Weighted clusters for the transverse-field Ising model on the J₁–J₂ honeycomb lattice, J = (−1, 0.4), h = 1.5

Spins 1/2 with Pauli matrices X, Y, Z sit on the infinite J₁–J₂ honeycomb lattice. Its 2D cell has two sites (A1, A2), and A2(−1,0) is A2 shifted by (−1,0) cells. Each cell's nine bonds form two symmetry classes:
class 1, J₁ = −1: A1–A2, A1–A2(−1,0), A1–A2(0,−1) (first neighbours, making a connected net)
class 2, J₂ = 0.4: A1–A1(1,0), A1–A1(0,1), A1–A1(1,−1), A2–A2(1,0), A2–A2(0,1), A2–A2(1,−1) (second neighbours, making separate nets)
H = Σ J ZᵢZⱼ − h Σ Xᵢ counts each bond once, with h = 1.5. Bound the ground-state energy per site, e.

Bounds are rounded outwards (lower ones down, upper ones up), and a tiny safety margin can shift even round values. Gaps and percentages come from the printed numbers.

Let z₁, z₂ be the means of ⟨ZZ⟩ over each class and x that of ⟨X⟩ over the sites. Then e = −1.5 z₁ + 1.2 z₂ − 1.5 x. A site's X term anticommutes with its half of its bonds, of norm 2.7. Their squares add, so e ≥ −√(1.5² + 2.7²) ≥ −3.0887.

Any state bounds e from above. These repeat a unit along the given cell vectors, perhaps with commuting or disjoint gates on top, so that interval arithmetic can evaluate them on the infinite lattice.
optimized unit | repeated by | e ≤
four unentangled spins | (1,0) (1,−2) | −1.525 + 10⁻⁶
four spins with 18 commuting gates exp(−iθSᶻSᶻ), one a bond, in local axes | (1,0) (1,−2) | −1.6949
one 16-site cluster | (3,−2) (1,2) | −1.6719
one 16-site cluster joined by three 4-site gates | (3,−2) (1,2) | −1.7059

For Anderson's cluster bound, spread one cell's total couplings, −3 for z₁, 2.4 for z₂ and −3 for x, over the matching terms in a cluster, to make an operator W. Averaged over its symmetry copies, ⟨W⟩ = 2e in the ground state, so e ≥ λ/2 for its lowest eigenvalue λ. The weights can be tuned, and other terms added with weights that cancel over equivalent places, since neither changes that average. These are six of 50 clusters tried with tuned weights, each the best trade-off of bound and simplicity in its size range, except III, picked as a weaker contrast:
I, a triangle with two of its 14 neighbours: A1, A2, A1(1,0), A1(0,1), A1(1,−1)
II, a class-1 bond with four of its twelve neighbours: A1, A2, A1(1,0), A1(0,1), A2(−1,0), A2(0,−1)
III, a class-2 triangle with three of its 15 neighbours: A1, A1(1,0), A1(1,−1), A2, A2(0,−1), A2(1,−1)
IV, A1 with seven of its nine neighbours and one further site: A1, A2, A2(−1,0), A2(0,−1), A1(−1,0), A1(0,−1), A2(−1,−1), A1(1,−1), A1(−1,1)
V, A1 with its nine neighbours: A1, A2, A2(−1,0), A2(0,−1), A1(1,0), A1(−1,0), A1(0,1), A1(0,−1), A1(1,−1), A1(−1,1)
VI, A1 with its nine neighbours and three further sites: A1, A2, A2(−1,0), A2(0,−1), A2(1,−1), A2(−1,1), A2(−1,−1), A1(1,0), A1(−1,0), A1(0,1), A1(0,−1), A1(1,−1), A1(−1,1)

The table has certified lower bounds on e, with the number of free weights in brackets. The gap is from a row's best bound to the best trial state's energy, relative to that energy's magnitude, 1.7059.
cluster | sites | bonds by class | equal weights | tuned weights | added pair terms | added three-site terms | gap | seconds
I | 5 | 3+5 | −1.9929 | −1.8527 (6) | −1.8099 (12) | −1.8079 (23) | 6.0% | 0.1
II | 6 | 5+6 | −1.8876 | −1.8083 (3) | −1.7486 (7) | −1.7479 (16) | 2.5% | 0.3
III | 6 | 6+6 | −1.8937 | none free | none free | none free | 11% | 0.1
IV | 9 | 9+12 | −1.8263 | −1.7655 (15) | −1.7454 (50) | not run | 2.3% | 2
V | 10 | 9+15 | −1.8589 | −1.7458 (6) | −1.7440 (14) | −1.7425 (68) | 2.1% | 14
VI | 13 | 15+21 | −1.7981 | −1.7409 (9) | −1.7335 (33) | not run | 1.6% | 34
On VI, tuned weights close 62% of the gap from −1.7981 and added pair terms 8.0%. The 5 sites of I beat the 6 of III by 0.0858.

Number the sites of V from 1 to 10. Each row's terms share its weight evenly.
for | terms | equal weight | mean in a ground state of that W | tuned weight
z₁ | 1–2, 1–3, 1–4 | −1 | 0.174 | −1.96
z₁ | 2–5, 2–7, 3–6, 3–10, 4–8, 4–9 | −2 | 0.395 | −1.04
z₂ | 1–5, 1–6, 1–7, 1–8, 1–9, 1–10 | 0.96 | −0.059 | 1.41
z₂ | 2–3, 2–4, 3–4 | 0.48 | −0.191 | 0.76
z₂ | 5–7, 6–10, 8–9 | 0.48 | 0.083 | 0.21
z₂ | 5–9, 6–8, 7–10 | 0.48 | −0.335 | 0.02
x | 1 | −0.3 | 0.876 | −1.65
x | 2, 3, 4 | −0.9 | 0.751 | −1.3
x | 5, 6, 7, 8, 9, 10 | −1.8 | 0.859 | −0.05
Equal weights let z₂ be −0.335 on 5–9 but 0.083 on the equivalent 5–7. Tuning gives these two terms the weights 0.0067 and 0.070, and both means become −0.127 in a mixture of the tuned W's lowest states. With these rounded weights, interval Cholesky factorization proves W ≥ −3.4917, so e ≥ −1.7459. The table's −1.7458 comes from a separate certificate, with the weights tuned to seven decimals.

That optimum still tells apart operators that the lattice makes equivalent. Added terms equalize the set below, the best of up to four tried, using three of the eight further free weights.
added terms | mean beforehand | weight
Y₁Y₅, Y₁Y₇, Y₁Y₉, Y₁Y₆, Y₁Y₈, Y₁Y₁₀ | 0.100 | 0.031
Y₂Y₃, Y₃Y₄, Y₂Y₄ | 0.112 | −0.068
Y₆Y₁₀, Y₅Y₇, Y₈Y₉ | 0.206 | 0.064
Y₆Y₈, Y₅Y₉, Y₇Y₁₀ | 0.079 | −0.027
The nine earlier weights are now −1.93, −1.07, 1.536, 0.57, 0.301, −0.007, −1.729, −1.097, −0.174. With this rounding, W ≥ −3.4883, so e ≥ −1.7442, a gain of 0.0017. The table's −1.7440 comes from a separate certificate, with all 14 free weights tuned to seven decimals.

The best lower bound is the table's entry for VI with added pair terms, whose certificate isn't printed. So −1.7335 ≤ e ≤ −1.7059, which is 0.1809 to 0.2085 below the unentangled state's −1.525. Diagonalizing 16 sites with periods (3,−2) (1,2) gives an uncertified −1.7210.
uncertified mean | optimum of cluster VI | best trial state | difference × coefficient in e
z₁ | 0.1924 | 0.2009 | −0.0128
z₂ | −0.0949 | −0.0375 | 0.0689
x | 0.8873 | 0.9064 | −0.0287
The last column adds up to 0.0274, which differs from cluster VI's gap of 0.0276 owing to rounding.

Retuning cluster V, without added terms, at other values of h gives these bounds, beside its uncertified means:
h | e ≥ | z₁ | z₂ | x
0 | −0.9001 | 0.33 | −0.33 | 0.00
0.5 | −0.9973 | 0.30 | −0.27 | 0.44
1 | −1.3235 | 0.23 | −0.16 | 0.79
2 | −2.1994 | 0.15 | −0.10 | 0.92
2.5 | −2.6677 | 0.13 | −0.08 | 0.95
3.5 | −3.6268 | 0.11 | −0.06 | 0.97
Used as a trial state at another h, the original ground state has energy e + (−x)(h − 1.5), which can't be below that row's bound. Since e ≤ −1.7059, h = 3.5 gives x ≤ (−3.6268 + 1.7059)/(−2) ≤ 0.961 and h = 1 gives x ≥ (−1.3235 + 1.7059)/0.5 ≥ 0.764.